Low levels of a harmonic trap with a Gaussian dimple in six dimensions, bounded by tangent power laws

In the continuum in six dimensions, H = −½∇² + V(r) (ħ = 1, unit mass), with V(r) = r²/2 − 5e^(−0.5r²). A level (n,ℓ) has n radial nodes and angular momentum ℓ. Bound (0,0), (0,1), (1,0), (0,2), (1,1), (0,3), (2,0), (1,2) and (2,1), with errors relative to each level's kinetic energy.

Bounds are rounded outwards (lower ones down, upper ones up). Errors and gaps come from the printed numbers.

Here V′ = r + 5r e^(−0.5r²) is positive, and V″ = 1 + (5 − 5r²)e^(−0.5r²). If V is a convex function of h(r), each tangent c + a h lies below V and bounds every level from below, by min–max. Concavity gives upper bounds. Any contact radius t is valid. The tables round the best t, and give the tangent's a and c, the level in the potential a h, and the bound that results. Errors are measured from the middle of the node count's intervals, in the last table.

For h = −1/r, rV″ + 2V′ = 3r − 5r(r² − 3)e^(−0.5r²) is positive, so V is convex in h. Then a = t³ + 5t³e^(−0.5t²) and c = 1.5t² + (5t² − 5)e^(−0.5t²). The Coulomb levels give E ≥ c − 0.5a²/N², with N = n + ℓ + 2.5. This is best where t³V′ = t⁴ + 5t⁴e^(−0.5t²) equals N².
level | N | t | a | c | level of a h | lower | error
(0,0) | 2.5 | 1.15 | 5.446 | 2.816 | −2.373 | 0.44 | 27%
(0,1) | 3.5 | 1.45 | 8.376 | 5.080 | −2.864 | 2.21 | 18%
(1,0) | 3.5 | 1.45 | 8.376 | 5.080 | −2.864 | 2.21 | 51%
(0,2) | 4.5 | 1.78 | 11.424 | 6.976 | −3.222 | 3.75 | 13%
(1,1) | 4.5 | 1.78 | 11.424 | 6.976 | −3.222 | 3.75 | 37%
(0,3) | 5.5 | 2.1 | 14.366 | 8.495 | −3.411 | 5.08 | 11%
(2,0) | 4.5 | 1.78 | 11.424 | 6.976 | −3.222 | 3.75 | 58%
(1,2) | 5.5 | 2.1 | 14.366 | 8.495 | −3.411 | 5.08 | 30%
(2,1) | 5.5 | 2.1 | 14.366 | 8.495 | −3.411 | 5.08 | 48%

For h = r², rV″ − V′ = −5r³e^(−0.5r²) is negative, so V is concave in h. Then a = 0.5 + 2.5e^(−0.5t²) and c = (−5 − 2.5t²)e^(−0.5t²). The oscillator gives E ≤ c + M√(0.5a), with M = 4n + 2ℓ + 6. This is best where t³V′ = t⁴ + 5t⁴e^(−0.5t²) equals 0.25M².
level | M | t | a | c | level of a h | upper | error
(0,0) | 6 | 1.3 | 1.574 | −3.963 | 5.323 | 1.36 | 10%
(0,1) | 8 | 1.61 | 1.184 | −3.141 | 6.155 | 3.02 | 10%
(1,0) | 10 | 1.94 | 0.8808 | −2.195 | 6.636 | 4.45 | 22%
(0,2) | 10 | 1.94 | 0.8808 | −2.195 | 6.636 | 4.45 | 8.6%
(1,1) | 12 | 2.3 | 0.6775 | −1.2941 | 6.9843 | 5.70 | 19%
(0,3) | 12 | 2.3 | 0.6775 | −1.2941 | 6.9843 | 5.70 | 6.5%
(2,0) | 14 | 2.5 | 0.60984 | −0.906 | 7.731 | 6.83 | 21%
(1,2) | 14 | 2.5 | 0.60984 | −0.906 | 7.731 | 6.83 | 14%
(2,1) | 16 | 2.8 | 0.5496 | −0.488 | 8.387 | 7.90 | 17%

For h = ln r, rV″ + V′ = 2r − 5r(r² − 2)e^(−0.5r²) is positive, so V is convex in h. Then a = t² + 5t²e^(−0.5t²) and c = 0.5t² − t² ln(t) − 5t² ln(t)e^(−0.5t²) − 5e^(−0.5t²). By scaling, E ≥ c + a[ε − ½ ln(2a)], where ε is a node-count bound for −∇² + ln r.
level | ε | t | a | c | level of a h | lower | error
(0,0) | 1.8443 | 1.21 | 4.985 | −2.623 | 3.462 | 0.83 | 11%
(0,1) | 2.1578 | 1.52 | 5.949 | −2.911 | 5.471 | 2.56 | 5.8%
(1,0) | 2.2758 | 1.67 | 6.247 | −3.049 | 6.329 | 3.28 | 16%
(0,2) | 2.3962 | 1.85 | 6.514 | −3.199 | 7.248 | 4.04 | 3.9%
(1,1) | 2.4881 | 1.99 | 6.694 | −3.316 | 7.972 | 4.65 | 11%
(0,3) | 2.5887 | 2.2 | 6.992 | −3.537 | 8.878 | 5.34 | 3.4%
(2,0) | 2.58 | 2.2 | 6.9919 | −3.5374 | 8.8171 | 5.27 | 19%
(1,2) | 2.6638 | 2.3 | 7.168 | −3.680 | 9.551 | 5.87 | 10%
(2,1) | 2.739 | 2.4 | 7.3767 | −3.859 | 10.278 | 6.41 | 18%

A validated node count gives the true levels. They are shown with the gap between the best bounds above, the uncertified kinetic energy and mean radius, and the local power 1 + rV″/V′ there:
level | E between | envelope gap | ⟨T⟩ | ⟨r⟩ | power
(0,0) | 1.106 and 1.107 | 21% | 2.47 | 1.29 | 0.86
(0,1) | 2.728 and 2.729 | 16% | 2.92 | 1.60 | 0.51
(1,0) | 3.773 and 3.774 | 38% | 3.08 | 1.87 | 0.37
(0,2) | 4.168 and 4.169 | 13% | 3.28 | 1.90 | 0.37
(1,1) | 5.050 and 5.051 | 30% | 3.50 | 2.13 | 0.45
(0,3) | 5.464 and 5.465 | 10% | 3.61 | 2.19 | 0.50
(2,0) | 6.007 and 6.008 | 40% | 3.86 | 2.32 | 0.64
(1,2) | 6.273 and 6.274 | 24% | 3.95 | 2.36 | 0.69
(2,1) | 7.171 and 7.172 | 34% | 4.35 | 2.52 | 0.90

Of the eight steps between these levels in order of energy, the envelopes prove (0,0) < (0,1), (0,1) < (1,0) and (0,2) < (1,1).